Lower bounds from smaller clusters, for charges (−1, −1, +3, −1, −1) of masses (5, 2, 1.5, 1, 1) in a plane

Five point charges move in a continuous plane, with H = Σ pᵢ²/2mᵢ + Σᵢ<ⱼ qᵢqⱼ/rᵢⱼ and ħ = 1. Particles 1 to 5 have charges −1, −1, +3, −1, −1 and masses 5, 2, 1.5, 1, 1. E is the bottom of the spectrum, at zero total momentum, with identical particles symmetric in space. Labels such as 13 name groups of particles. Bound E by splitting H.

Bounds are rounded outwards (lower ones down, upper ones up), with each ν in the sums over pairs rounded down. Gaps, and percentages of them, come from the printed numbers.

If H is split into pieces, E is at least the sum of their ground energies. An attraction −g/r with kinetic energy νk²/2, where the momentum k is conjugate to the separation, has the ground energy −2g²/ν. An isolated pair has ν = 1/mᵢ + 1/mⱼ:
attracting pairs | g | ν | energy alone
13 | 3 | 13/15 | −20.77
23 | 3 | 7/6 | −108/7
34, 35 | 3 | 5/3 | −10.8

Drop the repulsions (12, 14, 15, 24, 25, 45) and divide each particle's kinetic energy equally among its attractions. Rounded down, the pairs get ν₁₃ = 11/30; ν₂₃ = 2/3; ν₃₄ = ν₃₅ = 7/6, so E ≥ −2[9/(11/30) + 9/(2/3) + 2 × 9/(7/6)] ≥ −106.95. Better, particle 3 gives 0.72 to 13 and 0.28 to 23. Then ν₁₃ = 0.68; ν₂₃ = 0.6866; ν₃₄ = ν₃₅ = 1, and E ≥ −2[9/0.68 + 9/0.6866 + 2 × 9/1] ≥ −88.69.

At zero total momentum p₁ can be eliminated, and any combination Σcₙpₙ with cⱼ − cᵢ = 1 (and c₁ = 0) is conjugate to the separation of i and j. A semidefinite program picks
k₁₃ = 0.531p₂ + p₃ + 0.504p₄ + 0.504p₅, ν₁₃ = 0.735
k₂₃ = −0.719p₂ + 0.281p₃ − 0.01p₄ − 0.01p₅, ν₂₃ = 0.95
k₃₄ = −0.003p₂ − 0.142p₃ + 0.858p₄ + 0.005p₅, ν₃₄ = 1.374
k₃₅ = −0.003p₂ − 0.142p₃ + 0.005p₄ + 0.858p₅, ν₃₅ = 1.374
To three decimals, Σνk² is 0.698p₂² + 0.865p₃² + 1.198p₄² + 1.198p₅² + 0.399p₂·p₃ + 0.4p₂·p₄ + 0.4p₂·p₅ + 0.399p₃·p₄ + 0.399p₃·p₅ + 0.397p₄·p₅, and twice the kinetic energy is 0.7p₂² + 0.867p₃² + 1.2p₄² + 1.2p₅² + 0.4p₂·p₃ + 0.4p₂·p₄ + 0.4p₂·p₅ + 0.4p₃·p₄ + 0.4p₃·p₅ + 0.4p₄·p₅. Unrounded, the latter minus the former is positive semidefinite. So E ≥ −2[9/0.735 + 9/0.95 + 2 × 9/1.374] ≥ −69.64.

A triple can also keep part of a repulsion. Each takes a positive part of the kinetic form, which fixes its three ν (rounded here, with their shares of the isolated values; the rest of each is spent in triples that lack that pair). Its energy is at least inf (hφ)/φ for its Hamiltonian h and any φ > 0 (Barta). Here log φ is a polynomial of 255 terms in compactified distances, and Bernstein expansions verify the infimum. With optimized shares:
123: potential −1.62/r₁₃ − 1.5/r₂₃ + 1/r₁₂, with ν₁₃ = 0.4600 (53%), ν₂₃ = 0.5575 (48%), ν₁₂ = 0.2083 (30%). Its pair 13 alone would have −11.41, and the triple is above −14.472.
134 (and likewise 135): potential −0.69/r₁₃ − 1.17/r₃₄ + 1/r₁₄, with ν₁₃ = 0.1887 (22%), ν₃₄ = 0.5518 (33%), ν₁₄ = 0.2513 (21%). Its pair 13 alone would have −5.046, and the triple is above −5.702.
234 (and likewise 235): potential −0.75/r₂₃ − 1.02/r₃₄ + 1/r₂₄, with ν₂₃ = 0.2744 (24%), ν₃₄ = 0.5054 (30%), ν₂₄ = 0.3153 (21%). Its pair 34 alone would have −4.117, and the triple is above −4.434.
345: potential −0.81/r₃₄ − 0.81/r₃₅ + 1/r₄₅, with ν₃₄ = 0.4520 (27%), ν₃₅ = 0.4520 (27%), ν₄₅ = 0.4506 (23%). Its pair 34 alone would have −2.903, and the triple is above −2.953.
So E ≥ −14.472 − 2 × 5.702 − 2 × 4.434 − 2.953 ≥ −37.70.

From above, 300 correlated Gaussians give E ≤ −34.78, in ball arithmetic. Relative to that energy:
pieces | E ≥ | gap | seconds
pairs, equal shares | −106.95 | 208% | –
pairs, tuned shares | −88.69 | 155% | –
pairs, mixed momenta | −69.64 | 100% | 0.03
triples | −37.70 | 8.4% | 210
Thus −37.70 ≤ E ≤ −34.78, from the row for triples. Triples close 92% of the gap that pairs leave.

The rest is uncertified. The triples' own trial energies add up to −37.21, so up to about 17% of their gap comes from bounding them, and the rest from the splitting. With the repulsions dropped, the best triples would give about −68.0. In the Gaussian state the repulsion is 6.66 (12), 6.34 (14, 15), 5.48 (24, 25) and 1.68 (45), or 58% of the pairs' gap of 34.86. Each triple's mean in that state exceeds its bound. The last column is the loss, relative to |E|, of the best splitting without that triple and its copies.
triple | mean | excess, over all copies | loss without it
123 | −13.913 | 0.559 | 22%
134 (×2) | −5.218 | 0.968 | 24%
234 (×2) | −3.961 | 0.946 | 18%
345 | −2.517 | 0.436 | 5.5%

The relaxations' optimal ⟨1/r⟩, beside the Gaussian state's:
pairs | coupling | pairs' optimum | triples' optimum | Gaussians
12 | +1 | dropped | 5.8 | 6.66
13 | −3 | 16.3 | 13 | 13.4
14, 15 | +1 | dropped | 3.0 | 3.17
23 | −3 | 12.6 | 8.7 | 9.02
24, 25 | +1 | dropped | 2.3 | 2.74
34, 35 | −3 | 8.73 | 4.4 | 3.73
45 | +1 | dropped | 1.4 | 1.68